Lowest energy at 8 flux quanta per cell in a square lattice with plane group p4mm

A spinless charge in the infinite plane has H = (−i∇ − A)² + V, with

V = −0.6 C₁ + 0.1 C₂ + 0.2 C₃
C₁ = cos x cos y
C₂ = cos 2x + cos 2y
C₃ = cos 2x cos y + cos x cos 2y

Lengths are in units of a/2π and energies of (2πħ/a)²/2m, for a square of side a. Reciprocal vectors G = (h, j) have integer entries, and |G|² = h² + j². The field B = curl A is uniform, and B times the cell's area is 2π × 8. Bound the bottom E₀ of the spectrum.

Bounds are rounded outwards (lower ones down, upper ones up) unless marked ≈, and the factors exp(−X/2) and √(1 − exp(−X)) below are rounded up. Percentages come from the printed numbers.

The cell's area is 4π², so B ≈ 1.2732395, and without V the Landau levels are (2n + 1)B. Term by term V ≥ −(0.6×1 + 0.1×2 + 0.2×2) = −1.2, and subdividing the cell proves V ≥ v = −0.801. Hence E₀ ≥ B + v ≥ 0.472. By the diamagnetic inequality, E₀ is also at least its value with no field, which plane waves put above −0.048. To mix the two, let K = (−i∇ − A)² ≥ B and write H = 0.8K + (0.2K + V). The bracket is at least the bottom of −0.2∇² + V, which plane waves put above −0.223. So E₀ ≥ 0.8B − 0.223 ≥ 0.795, better than either.

Let P project on the lowest Landau level. It turns a wave exp(iG·r) into exp(−X/2) times a unitary, with X = |G|²/2B. These are the waves of V and V²:

wave | G² | sum of coefficients' sizes ≤ | X | exp(−X/2) ≤
C₁ | 2 | 1 | 0.7854 | 0.676
C₂ | 4 | 2 | 1.571 | 0.456
C₃ | 5 | 2 | 1.963 | 0.375
C₄ = cos x + cos y | 1 | 2 | 0.393 | 0.822
C₅ = cos 2x cos 2y | 8 | 1 | 3.142 | 0.208
C₆ = cos 3x + cos 3y | 9 | 2 | 3.534 | 0.171
C₇ = cos 3x cos y + cos x cos 3y | 10 | 2 | 3.93 | 0.141
C₈ = cos 3x cos 2y + cos 2x cos 3y | 13 | 2 | 5.11 | 0.078
C₉ = cos 4x + cos 4y | 16 | 2 | 6.28 | 0.044
C₁₀ = cos 4x cos y + cos x cos 4y | 17 | 2 | 6.68 | 0.036
C₁₁ = cos 3x cos 3y | 18 | 1 | 7.07 | 0.030
C₁₂ = cos 4x cos 2y + cos 2x cos 4y | 20 | 2 | 7.85 | 0.020

So ‖PVP‖ ≤ 0.6×0.676 + 0.2×0.456 + 0.4×0.375 = 0.6468. Each wave leaks out of the level with amplitude √(1 − exp(−X)), so the squared coupling to higher levels is at most (0.6×0.738 + 0.2×0.891 + 0.4×0.928)² ≤ 0.985. It's also at most ‖PV²P‖, and
V² = 0.12 − 0.1 C₁ + 0.1 C₂ − 0.04 C₃ − 0.04 C₄ + 0.11 C₅ − 0.06 C₆ − 0.04 C₇ − 0.04 C₈ + 0.015 C₉ + 0.02 C₁₀ + 0.02 C₁₁ + 0.01 C₁₂
makes that at most 0.12 + 0.1×0.676 + 0.2×0.456 + 0.08×0.375 + 0.08×0.822 + 0.11×0.208 + 0.12×0.171 + 0.08×0.141 + 0.08×0.078 + 0.03×0.044 + 0.04×0.036 + 0.02×0.03 + 0.02×0.02 ≤ 0.440. The two blocks of H are at least B − 0.6468 ≥ 0.6264 and 3B + v ≥ 3.0187. The 2×2 matrix with that diagonal and squared coupling 0.44 gives E₀ ≥ 0.454, which is no improvement. From above, the level's Gaussian state damps each wave by exp(−X). Centred at (1, 1)π, where C₁ ≈ 1.000, C₂ ≈ 2.000 and C₃ ≈ −2.000, it gives E₀ ≤ 0.986.

The unitaries for (1, 0) and (0, 1) commute up to exp(±2πi × 1/8), so they reduce to 8×8 clock and shift matrices, times phases exp(iθ₁) and exp(iθ₂). Now let P keep N levels. At each θ, Ritz's method gives an upper bound. Any E < (2N + 1)B + v is a lower one if no eigenvalue falls below it on subtracting [PV²P − (PVP)²]/[(2N + 1)B + v − E] (Schur). The best state's energy is stationary in θ, so a grid of half-spacing δ misses it by at most ½Σ|V(G)|(|h| + |j|)²δ² ≈ 3.40δ², an allowance that the lower bounds include.

N | (2N + 1)B + v | E₀ ≥ | E₀ ≤ | width/(B − E₀) | allowance for θ | time
1 | 3.02 | 0.929 | 0.972 | 13% | 0.00018 | 2.3 s
2 | 5.57 | 0.9444 | 0.9536 | 2.8% | 0.00018 | 2.4 s
4 | 10.66 | 0.94654 | 0.94734 | 0.25% | 0.00018 | 4.4 s
8 | 20.84 | 0.94663 | 0.94682 | 0.058% | 0.00018 | 19 s

So 0.94663 ≤ E₀ ≤ 0.94682, and the lattice lowers the energy by between 0.32641 and 0.32661. The table's percentages take B − E₀ as 0.32641. The lowest level's upper bound alone finds 92% of the proved 0.32641. At other fields:

flux quanta | B | E₀ | B − E₀
0 | 0 | [−0.048, −0.047] | [0.047, 0.048]
4 | 0.6366 | [0.423, 0.424] | [0.212, 0.214]
8 | 1.2732395 | [0.94663, 0.94682] | [0.32641, 0.32661]
16 | 2.5465 | [2.069, 2.071] | [0.475, 0.478]